A donor in a parabolic wire

The confinement has ω_x = 0.25 and ω_y = 2. In effective atomic units and without spin, H = ½p² + 0.03125x² + 2y² − 1/r. Enclose E, the lowest level with even parity under x → −x, even parity under y → −y and odd parity under z → −z, in the 3D continuum.

Bounds, including intermediate ones, are rounded outwards (lower ones down, upper ones up). Gaps and percentages come from the printed numbers.

Expanded, H = H₀ − 1/r with H₀ = ½p² + 0.03125x² + 2y². Its normal modes have Ω = 0.25 along x; Ω = 2 along y, and motion along z is free. So its spectrum in the sector starts at E₀ = 1.125.

Dropping the harmonic terms leaves the Coulomb level n = 2, so E ≥ −1/8. Giving 0.205p² to the attraction puts its level n = 2 at −0.125/0.41. Then H₀ − 0.205p² starts at 1.125·√0.59 ≥ 0.8641. Together, E ≥ 0.5592. From above, the trial function r e^(−λr) with nℓ, abs(m) = 2p, 0 has ⟨H⟩ = 0.5λ² − 0.5λ + (195/64)/λ², and λ = 1.7 gives E ≤ 1.6493.

To prove E ≥ ε, show that H − ε has no negative eigenvalue. For a share t of the kinetic energy, write H − ε = [t(p² + λ²)/2 − 1/r] + W. The bracket is diagonal in the Sturmians, which are Coulomb functions with the common exponent λ and ⟨1/r⟩ = 1. Its entries are tλn − 1, with n = radial nodes + ℓ + 1, so only the first few are negative. If W ≥ 0, then W ≥ WP(PWP)⁻¹PW for any projector P (Aronszajn), and with P on a few Sturmians that leaves a finite matrix. For one function φ, with w = ⟨s, Wφ⟩ on each Sturmian s, the determinant changes sign, so that one negative eigenvalue is lifted, if ⟨φ, Wφ⟩ + Σw²/(tλn − 1) < 0. Sturmians left out of a table have w = 0.

Take t = 0.19, λ = 2 and ε = 0.63. Then H₀ − 0.095p² starts at 1.125·√0.81 ≥ 1.0125. That is at least ε + tλ²/2 = 1.01, so W ≥ 0. For the single Sturmian φ with nℓ, abs(m) = 2p, 0,
  Wφ = [3.24/r − 2.63 + 0.03125x² + 2y²]φ.
The table has each operator's element between s and φ at λ = 1. By scaling, w is their sum with the weights −2.63/2 = −1.315, 0.03125/2³ ≈ 0.0039063 and 2/2³ = 0.25, plus 3.24 for s = φ.
s (nℓ, abs(m)) | overlap | x² | y² | w | tλn − 1 | w²/(tλn − 1)
2p, 0 | 2 | 3 | 3 | 1.372 | −0.24 | −7.843
3p, 0 | −1 | −9/2 | −9/2 | 0.1724 | 0.14 | 0.2123
4p, 0 | 0 | 9√10/10 | 9√10/10 | 0.7226 | 0.52 | 1.004
4f, 2 | 0 | 2√6 | −2√6 | −1.206 | 0.52 | 2.797
4f, 0 | 0 | −6√10/5 | −6√10/5 | −0.9635 | 0.52 | 1.785
5p, 0 | 0 | −3√5/10 | −3√5/10 | −0.1703 | 0.9 | 0.03222
5f, 2 | 0 | −√3 | √3 | 0.4262 | 0.9 | 0.2018
5f, 0 | 0 | 3√5/5 | 3√5/5 | 0.3407 | 0.9 | 0.1290
The last column and ⟨φ, Wφ⟩ = 1.372 add up to −0.31 < 0. That lifts the bracket's only negative entry, so E ≥ 0.63.

Now P takes all Sturmians with n ≤ N. The upper bound is Rayleigh–Ritz's in the same shells, with its own λ, and both are checked in interval arithmetic.
N | functions | λ | t | lower | upper | gap/binding | seconds, given λ
2 | 1 | 2.1 | 0.18 | 0.62 | 1.65 | 3.9 | 0.01
3 | 2 | 1.6 | 0.24 | 0.67 | 1.54 | 3.3 | 0.01
4 | 5 | 2.3 | 0.13 | 0.70 | 1.12 | 1.6 | 0.01
6 | 14 | 2.3 | 0.12 | 0.73 | 0.97 | 0.90 | 0.01
8 | 30 | 3 | 0.066 | 0.788 | 0.910 | 0.46 | 0.01
11 | 70 | 2.5 | 0.082 | 0.816 | 0.881 | 0.24 | 0.02
15 | 168 | 3 | 0.056 | 0.840 | 0.864 | 0.090 | 0.07
21 | 440 | 3 | 0.053 | 0.8531 | 0.8582 | 0.019 | 0.5
λ and t are only roughly tuned in each row, so a row can do worse than an earlier bound. The binding energy obeys 0.2668 ≤ E₀ − E ≤ 0.2719, and relative gaps use its lower end. The earlier lower bounds fall short of the best upper one by 369% (free atom), 112% (shared kinetic energy) and 86% (one-function projection).

Keeping only the lowest angular momenta, at N = 15 and the same λ, with t searched afresh:
max ℓ | its weight in ψ at N = 21 (uncertified) | lower | upper
1 | 0.6628 | 0.61 | 1.51
3 | 0.2190 | 0.70 | 1.10
5 | 0.0757 | 0.75 | 0.96
7 | 0.0270 | 0.791 | 0.906
9 | 0.0099 | 0.814 | 0.881

The best Ritz function's moments (uncertified), with the first trial's in brackets, are ⟨1/r⟩ ≈ 0.442 (0.850), ⟨x²⟩ ≈ 1.45 (0.519), ⟨y²⟩ ≈ 0.247 (0.519) and ⟨z²⟩ ≈ 7.74 (1.56).

Other levels, bounded the same way:
sector | level | lower | upper | level − E ≥ | ≤
even in x, even in y, even in z | 1 | 0.17044 | 0.17045 | −0.68776 | −0.68265
odd in x, even in y, even in z | 1 | 0.9637 | 0.9648 | 0.1055 | 0.1117

Varying a factor on the confining frequencies:
factor | E₀ | binding at least | at most
0.3 | 0.3375 | 0.21483 | 0.21492
0.7 | 0.7875 | 0.2503 | 0.2531
1 | 1.125 | 0.2668 | 0.2719